Free energy of the spin-½ anisotropic XY model in a field on the simple cubic lattice with two types of bond at T = 5

The infinite simple cubic lattice has sites A and B in each cell (x,y,z). With a bare letter meaning cell 0, the bonds of type 1 are the translates of A–A(0,0,1), A–B, A–B(−1,0,0) and B–B(0,1,0); those of type 2 are the translates of A–A(0,1,0) and B–B(0,0,1). Each site has Pauli matrices X, Y, Z, and H is the sum of −2 XᵢXⱼ − YᵢYⱼ over bonds of type 1, XᵢXⱼ + (1/2) YᵢYⱼ over bonds of type 2 and −2 Zᵢ over sites. Bound f = −T ln tr e^(−H/T) per site.

Bounds are rounded outwards (lower ones down, upper ones up). Gaps and their scale Δ come from the printed numbers, and Δ is rounded up.

Cover the lattice with copies of a tile of N sites. The product of their Gibbs states gives Nf ≤ −T ln tr e^(−H_tile/T) + ⟨cut bonds⟩ (Gibbs–Bogoliubov). For a lower bound, put bonds related by H's symmetries in one class, and divide each coupling in the tile by the share of its class that the tiles keep. H is then the mean of that tiling's symmetric images, and as f is concave in H, Nf is at least the scaled tile's free energy.

The tile 1 = A, 2 = B has these levels.
even number of ↓: on ↑↑, ↓↓, [−4, −1; −1, 4] gives −√17, √17
odd number of ↓: on ↑↓, ↓↑, [0, −3; −3, 0] gives −3, 3
The trace is e^(0.824621) + e^(3/5) + e^(−3/5) + e^(−0.82462) ≈ 5.0903, and the cut bonds average zero, so f ≤ −4.0683. It lacks a class of bond, and so gives no lower bound.

The tile 1 = A(0,0,−1), 2 = B(0,0,−1), 3 = A, 4 = B, repeated by (1,0,0), (0,1,0) and (0,0,2), has these levels.
even number of ↓: the characteristic polynomial has the factor 64E⁶ − 6960E⁴ + 170892E² − 18225, and the levels are −8.451, −6.101, −9/2, −0.327, 0.327, 9/2, 6.101, 8.451
odd number of ↓: −8.637, −7.094, −1.957, −1/2, 1/2, 1.957, 7.094, 8.637
With them unrounded, the trace is e^(1.73) + e^(1.69) + e^(1.42) + e^(1.22) + e^(9/10) + … ≈ 28.502, so f ≤ −4.1874. Scaling 1–2, 3–4 by 2 and 1–3, 2–4 by 4 makes the trace e^(3.64) + e^(18/5) + e^(2.84) + e^(2.57) + e^(2.12) + … ≈ 125.51, so f ≥ −6.0405.

These are the bounds from the tiles found to keep the most squared coupling, with times that leave out that search.
N | bonds kept | f ≥ | f ≤ | time
2 | 1 of 6 | – | −4.0683 | <0.01 s
4 | 4 of 12 | −6.0405 | −4.1874 | 0.01 s
6 | 7 of 18 | −5.7356 | −4.2270 | 0.02 s
8 | 12 of 24 | −5.4230 | −4.3113 | 0.04 s
10 | 13 of 30 | −5.6027 | −4.3227 | 0.6 s

Now order the sites by z, then y, then x, then letter. Give each a shield, a few earlier sites, and let h be its bonds to earlier sites plus its field. By strong subadditivity, f is at least the mean over sites of ⟨h⟩ − T[S(site and shield) − S(shield)]. Each term alone is at least −T ln λmax(R), where R is e^(−h/T) traced over the site.
A has the earlier neighbours B(−1,0,0), A(0,−1,0), A(0,0,−1), and R has eigenvalues 2.208, 2.219, 2.365, 2.375, 2.637, 2.668, 3.402, 3.413. Its shield then grows by B(0,−1,0), A(0,1,−1).
B has the earlier neighbours A, B(0,−1,0), B(0,0,−1), and R has eigenvalues 2.208, 2.219, 2.365, 2.375, 2.637, 2.668, 3.402, 3.413. Its shield then grows by A(1,0,−1), A(1,−1,0).
So −(5/2) ln(3.413 × 3.413) gives f ≥ −6.14. The Markov entropy decomposition instead minimizes that mean over density matrices that agree wherever their images under H's symmetries overlap, with shields grown to k sites. Its gap to the best tiling's f ≤ −4.3227 is given relative to Δ = 1.39, the most that the best lower bound lets f lie below −T ln 2.
k | unknown averages | f ≥ | gap/Δ | time
3 | 65 | −5.0126 | 50% | 0.3 s
4 | 238 | −4.9994 | 49% | 1 s
5 | 1671 | −4.8527 | 38% | 23 s

These are some uncertified averages in the density matrices that attain those bounds, with a dash where none of them holds the sites.
average | k = 3 | k = 4 | k = 5
⟨XX⟩ on A, A(0,0,1) | 0.438 | 0.433 | 0.384
⟨YY⟩ on A, A(0,0,1) | 0.114 | 0.108 | 0.159
⟨XX⟩ on A, B | 0.279 | 0.278 | 0.313
⟨YY⟩ on A, B | 0.159 | 0.138 | 0.125
⟨XX⟩ on A, A(0,1,0) | −0.390 | −0.392 | −0.214
⟨YY⟩ on A, A(0,1,0) | −0.063 | −0.066 | −0.064
⟨Z⟩ on A | 0.264 | 0.264 | 0.276
⟨XX⟩ on A, B(0,−1,0) | 0.046 | 0.035 | 0.118
⟨XX⟩ on B(−1,0,0), B(0,−1,0) | – | 0.476 | 0.580

With translations as the only lattice symmetry, k = 4 gives −5.0558. For comparison, the high-temperature series −T ln 2 − (61/8)T⁻¹ + (9361/192)T⁻³ is no bound. It is set beside the bounds on f here.
T | k = 4 ≥ | tiles ≤ | series
20 | −14.320 | −14.104 | −14.238
10 | −7.806 | −7.401 | −7.645
5 | −5.000 | −4.322 | −4.601
5/2 | −4.032 | −3.095 | −1.663
5/4 | −3.818 | −2.699 | 17.996